Weighted cluster bounds for the t–Jz model on the pyrochlore lattice at n = 7/8

Spin-½ electrons move on an infinite three-dimensional lattice with sites A, B, C and D in each cell, and the operators c are projected so that no site is doubly occupied. Each cell's bonds, with the far end's cell offset in brackets, are A–B, A–C, A–D, B–C, B–D, C–D, B–A(1,0,0), C–A(0,1,0), D–A(0,0,1), B–D(1,0,−1), B–C(1,−1,0), C–D(0,1,−1). Each site has six bonds.

  H = Σ_bonds [−t T_ij + Jz(Sᶻ_i Sᶻ_j − (1/4) n_i n_j)],

with T_ij = Σ_σ (c†_iσ c_jσ + h.c.), n_i = n_i↑ + n_i↓ and S_i the spin at i. Here t = 1 and Jz = 0.3. There are n = 7/8 electrons per site, or 7/2 per cell, with any magnetization, and e is the ground-state energy per site. How well do clusters of 2 to 10 sites bound e from below?

Bounds are rounded outwards (lower ones down, upper ones up). Unless stated otherwise, gaps and percentages come from the printed numbers.

Single bonds. First write H as a sum of two-site operators h.
  12 per cell: h = −T_12 + 0.3 Sᶻ_1 Sᶻ_2 − 0.075 n_1 n_2. With N = 0 to 2 electrons the lowest levels are 0, −1 and −0.15.
A bond holds N = 7/4 on average, and the cheapest mixture has N = 1 and 2, with weights 1/4 and 3/4, so e ≥ 3 × [1/4 × (−1) + 3/4 × (−0.15)] = −1.0875.

Upper bounds come from trial states. Uncorrelated sites, filled at random, have energy −441/2560. A Fermi sea with one fixed spin direction on each site in a doubled cell (a net spin of 0.08 per site, densities that differ by up to 0.33 on equivalent sites) gives e ≤ −0.4756. Separate rods holding 17/24 of the bonds, in matrix-product states of bond dimension 50, give e ≤ −0.6052. A gap is the distance from a lower bound to −0.6052, relative to the energy −441/2560 + 0.6052 ≈ 0.4329 gained over the uncorrelated sites.

Anderson's clusters. Averaging a ground state over the lattice's symmetries keeps its energy and gives equivalent terms equal means. All sites are equivalent. So if a cluster operator h has the same total coefficient, for each type of term, as one cell of H − μ Σ n_i, then 4e − 3.5μ = ⟨h⟩, which is at least the lowest level λ of h over all sectors of particle number and Sᶻ. Each bound has its own best μ, and a cluster's means refer to a mixture of the lowest states of h with the right density. The table gives the lower bound on e when each total is shared equally, and when the shares are optimized. Sites are named by position, so B100 is site B of cell (1,0,0).
row | sites | shape | bonds | largest sector | equal weights | optimized | gap | seconds
(a) | A000 B000 C000 | triangle | 3 | 6 | −0.9938 | −0.9938 | 90% | <0.1
(b) | A000 B000 C000 D000 | complete graph | 6 | 12 | −0.7438 | −0.7438 | 32% | <0.1
(c) | A000 B000 C000 D000 A001 | four triangles, one dangling site | 7 | 30 | −0.8147 | −0.7380 | 31% | 0.2
(d) | A001 B001 C001 D001 D010 A011 | five triangles | 9 | 90 | −0.8672 | −0.7360 | 30% | 0.4
(e) | A011 B011 C011 D011 C101 D110 A111 | eight triangles | 12 | 210 | −0.7779 | −0.7329 | 29% | 0.6
(f) | A011 B011 C011 D011 A012 C101 D110 A111 | eight triangles, one dangling site | 13 | 560 | −0.8183 | −0.7325 | 29% | 3
(g) | A011 B011 C011 D011 D020 A021 C101 D110 A111 | nine triangles | 15 | 1680 | −0.8428 | −0.7321 | 29% | 7
(h) | A011 B011 C011 D011 A101 B101 C101 D101 D110 A111 | twelve triangles | 18 | 4200 | −0.7867 | −0.7298 | 29% | 12
With equal weights (c), (d), (e), (f), (g) and (h) each lose to some smaller cluster. Optimized, (c) with 5 sites beats every equal-weight row.

Number the sites as listed, from 1. Row (c) has bonds 12 13 14 23 24 34 45. Its optimized weights, at μ = 3.5, round to
  h = −5.68(T_12 + T_13 + T_23)/3 − 5.74(T_14 + T_24 + T_34)/3 − 0.58 T_45 + 1.84(Sᶻ_1 Sᶻ_2 + Sᶻ_1 Sᶻ_3 + Sᶻ_2 Sᶻ_3)/3 + 1.76(Sᶻ_1 Sᶻ_4 + Sᶻ_2 Sᶻ_4 + Sᶻ_3 Sᶻ_4)/3 − 0.05(n_1 n_2 + n_1 n_3 + n_2 n_3)/3 + 0.92(n_1 n_4 + n_2 n_4 + n_3 n_4)/3 − 1.77 n_4 n_5 − 11.75(n_1 + n_2 + n_3)/3 − 3.35 n_4 + 1.1 n_5.
With 0, 1, 2, … electrons the lowest levels are about 0.00, −9.50, −15.214, −15.206, −15.201, −15.200. The proved minimum gives e ≥ [−15.2141 + 3.5 × 3.5]/4 ≥ −0.7411. A separate certificate, not shown, has less rounded coefficients, and its own minimum over all particle numbers gives −0.7380.

Row (d) has bonds 12 13 14 23 24 34 35 36 56. Its optimized weights, at μ = 3.49, round to
  h = −5.75(T_12 + T_14 + T_24)/3 − 5.69(T_13 + T_23 + T_34)/3 − 0.56(T_35 + T_36)/2 + 1.13(Sᶻ_1 Sᶻ_2 + Sᶻ_1 Sᶻ_4 + Sᶻ_2 Sᶻ_4)/3 + 2.26(Sᶻ_1 Sᶻ_3 + Sᶻ_2 Sᶻ_3 + Sᶻ_3 Sᶻ_4)/3 + 0.14(Sᶻ_3 Sᶻ_5 + Sᶻ_3 Sᶻ_6)/2 + 0.07 Sᶻ_5 Sᶻ_6 − 0.28(n_1 n_2 + n_1 n_4 + n_2 n_4)/3 + 0.86(n_1 n_3 + n_2 n_3 + n_3 n_4)/3 − 1.5(n_3 n_5 + n_3 n_6)/2 + 0.02 n_5 n_6 − 11.48(n_1 + n_2 + n_4)/3 − 3.43 n_3 + 0.95(n_5 + n_6)/2.
The levels are about 0.00, −9.46, −15.152, −15.155, −15.160, −15.157, −15.160. The proved minimum gives e ≥ [−15.1605 + 3.49 × 3.5]/4 ≥ −0.7364. A separate certificate with less rounded coefficients gives −0.7360.

Row (e) has bonds 12 13 14 23 24 25 26 27 34 56 57 67. In its certificate, at μ = 3.46, h is the sum over rows of the coefficient times the average of the operators.
operators | equal share | mean at equal shares (uncertified) | optimized coefficient, rounded
T_ij, total −12:
  T_12, T_23, T_24, T_25, T_26, T_27 | 1/2 | 0.32 | −6.44
  T_13, T_14, T_34, T_56, T_57, T_67 | 1/2 | 0.06 | −5.56
Sᶻ_i Sᶻ_j, total 3.6:
  Sᶻ_1 Sᶻ_2, Sᶻ_2 Sᶻ_3, Sᶻ_2 Sᶻ_4, Sᶻ_2 Sᶻ_5, Sᶻ_2 Sᶻ_6, Sᶻ_2 Sᶻ_7 | 1/2 | −0.04 | 2.4
  Sᶻ_1 Sᶻ_3, Sᶻ_1 Sᶻ_4, Sᶻ_3 Sᶻ_4, Sᶻ_5 Sᶻ_6, Sᶻ_5 Sᶻ_7, Sᶻ_6 Sᶻ_7 | 1/2 | −0.06 | 1.2
n_i n_j, total −0.9:
  n_1 n_2, n_2 n_3, n_2 n_4, n_2 n_5, n_2 n_6, n_2 n_7 | 1/2 | 0.56 | −0.42
  n_1 n_3, n_1 n_4, n_3 n_4, n_5 n_6, n_5 n_7, n_6 n_7 | 1/2 | 0.82 | −0.48
n_i, total −13.84:
  n_1, n_3, n_4, n_5, n_6, n_7 | 6/7 | 0.91 | −10.18
  n_2 | 1/7 | 0.65 | −3.66
The levels are about 0.00, −6.23, −10.40, −13.12, −15.044, −15.021, −15.041, −15.040. The proved minimum gives e ≥ [−15.0445 + 3.46 × 3.5]/4 ≥ −0.7337. A separate certificate with less rounded coefficients gives −0.7329. Equal weights let ⟨n_1⟩ exceed ⟨n_2⟩ by 0.26, and the optimum brings both to about 0.88.

Reweighting (e) gains 0.0450, or 26% of its gap at equal weights. By the unrounded bounds of separate runs, reweighting only n_i gives 92% of that gain, only n_i n_j gives 86%, only T_ij gives 73% and only Sᶻ_i Sᶻ_j gives 4%. Reweighting all but n_i gives 98%, all but n_i n_j gives over 99%, all but T_ij gives 98% and all but Sᶻ_i Sᶻ_j gives 99%.

The gap 0.1277 of (e) splits among the terms of H by the difference of their uncertified means:
term | coefficient per site | mean in the bound | in the best trial state | part of the gap
T_ij | −3 | 0.1665 | 0.1310 | 0.107
Sᶻ_i Sᶻ_j | 0.9 | −0.0659 | −0.0455 | 0.018
n_i n_j | −0.225 | 0.7738 | 0.7609 | 0.003

Result: −0.7298 ≤ e ≤ −0.6052, a gap of 29%. The lower bound comes from row (h), by a separate certificate that is not shown. The best mean-field energy found, −0.4756, is too high by 0.1296 to 0.2542.